The best order of 7 unequal ions in a linear harmonic trap

7 classical particles move on the x axis: 5 of kind A (charge q = 3, trap energy 0.5x²), 1 of kind B (charge q = 4, trap energy 0.5x²) and 1 of kind C (charge q = 9, trap energy 0.5x²). A pair at distance r adds qq′/r. Find the order in the ground state, and enclose its energy E₀.

Bounds, including the cost of other orders, are rounded outwards (lower ones down, upper ones up), and the closest rival's energy down and its slack up. Percentages come from the printed bounds.

Clusters first. Write each trap energy as kx²/2. The k total 7, so Lagrange's identity bounds the trap energy below by Σ_pairs kk′r²/14, and each pair can be minimized alone.
pair | number | energy | best r | minimum
AA | 10 | (1/14)r² + 9/r | 3.979 | 3.3928
AB | 5 | (1/14)r² + 12/r | 4.38 | 4.1100
AC | 5 | (1/14)r² + 27/r | 5.739 | 7.0572
BC | 1 | (1/14)r² + 36/r | 6.316 | 8.5492
So E₀ ≥ 98.31. The sum of a triple's three such pair energies has the minimum (certified as below) AAA 11.356 (×10), AAB 12.796 (×10), AAC 18.701 (×10), BAC 20.806 (×5). Each pair lies in 5 triples, and dividing the total by 5 gives E₀ ≥ 106.51. The 35 clusters of 4, divided by 10, give 112.54. The 21 clusters of 5, divided by 10, give 117.32.

In a fixed order each pair energy is convex in x′ − x, so it lies above its tangent at trial positions, a constant force qq′/r². The particles then decouple. With G the net force on one from the others, minimizing kx²/2 − Gx gives E ≥ E_trial − Σ (kx − G)²/(2k) for that whole order. Take BAAAAAC at −5.1, −3.1, −1.6, −0.2, 1.3, 2.8, 5.9. For each later particle, a row gives the distance, the pair energy and the force on that particle.
B₁ | 2, 6, 3 | 3.5, 3.429, 0.98 | 4.9, 2.449, 0.5 | 6.4, 1.875, 0.293 | 7.9, 1.519, 0.192 | 11, 3.273, 0.298
A₂ | 1.5, 6, 4 | 2.9, 3.103, 1.07 | 4.4, 2.045, 0.465 | 5.9, 1.525, 0.259 | 9, 3, 0.333
A₃ | 1.4, 6.429, 4.592 | 2.9, 3.103, 1.07 | 4.4, 2.045, 0.465 | 7.5, 3.6, 0.48
A₄ | 1.5, 6, 4 | 3, 3, 1 | 6.1, 4.426, 0.726
A₅ | 1.5, 6, 4 | 4.6, 5.87, 1.276
A₆ | 3.1, 8.71, 2.81
particle | G | kx | slack
B₁ | −5.263 | −5.1 | 0.0133
A₂ | −3.127 | −3.1 | 0.000365
A₃ | −1.627 | −1.6 | 0.000365
A₄ | 0.436 | −0.2 | 0.202
A₅ | 0.552 | 1.3 | 0.280
A₆ | 3.106 | 2.8 | 0.0468
C₇ | 5.923 | 5.9 | 0.000265
The rows' pair energies sum to 18.545 + 15.673 + 15.177 + 13.426 + 11.87 + 8.71, and the trap adds 41.280. The minimum for BAAAAAC is therefore in [124.13, 124.69].

trial for BAAAAAC | lower | upper | gap/E₀
equal spacing 1.8 from −5.4, matched to the equilibrium | 65 | 131 | 53%
equilibrium rounded to 0.1 | 124.13 | 124.69 | 0.45%
equilibrium rounded to 0.01 | 124.6438 | 124.6527 | 0.0071%
equilibrium rounded to 0.001 | 124.652154 | 124.652187 | 2.6×10⁻⁵%
Measured from the final upper bound, the cluster bounds leave 21%, 15%, 9.7% and 5.9%.

The closest rival, ABAAAAC, taken at −5.12, −3.26, −1.56, −0.14, 1.3, 2.85, 5.94, has the unbalanced forces −0.002, 0.02, −0.084, 0.122, −0.064, 0.001, −0.002, so it can't go below its energy less its slack, 126.558 − 0.014 = 126.544. Certifying all 21 orders (up to reflection) at their equilibria, in interval arithmetic, took 0.02 s. The table has the lowest 14 and the highest two.
rank | order | spacings | E, at least
1 | BAAAAAC | 2.03, 1.51, 1.43, 1.43, 1.55, 3.09 | 124.652183
2 | ABAAAAC | 1.86, 1.70, 1.43, 1.43, 1.55, 3.09 | 126.55
3 | AAAAABC | 1.73, 1.50, 1.42, 1.43, 1.73, 3.25 | 127.05
4 | AABAAAC | 1.72, 1.63, 1.59, 1.43, 1.55, 3.09 | 127.55
5 | AAAABAC | 1.73, 1.49, 1.42, 1.59, 1.70, 3.09 | 127.79
6 | AAABAAC | 1.73, 1.49, 1.56, 1.58, 1.55, 3.09 | 127.94
7 | ACAAAAB | 2.35, 2.42, 1.45, 1.42, 1.50, 2.02 | 134.83
8 | AAAAACB | 1.72, 1.49, 1.41, 1.44, 2.41, 2.69 | 135.54
9 | ABAAACA | 1.85, 1.69, 1.42, 1.45, 2.42, 2.34 | 136.79
10 | AABAACA | 1.71, 1.62, 1.58, 1.45, 2.41, 2.34 | 137.85
11 | AAAABCA | 1.72, 1.48, 1.41, 1.59, 2.59, 2.33 | 138.30
12 | AAABACA | 1.71, 1.48, 1.55, 1.60, 2.42, 2.33 | 138.31
13 | AACAAAB | 1.70, 2.14, 2.18, 1.43, 1.50, 2.01 | 139.92
14 | AAAACAB | 1.71, 1.48, 1.43, 2.18, 2.17, 2.00 | 140.23
20 | AAACABA | 1.70, 1.48, 2.09, 2.12, 1.69, 1.82 | 143.70
21 | AAACBAA | 1.69, 1.48, 2.09, 2.31, 1.60, 1.69 | 144.98
The first equilibrium's energy is at most 124.652184. So 124.652183 ≤ E₀ ≤ 124.652184, and the ground state is BAAAAAC. Any inequivalent order costs at least 1.8 more, about 1.4% of E₀.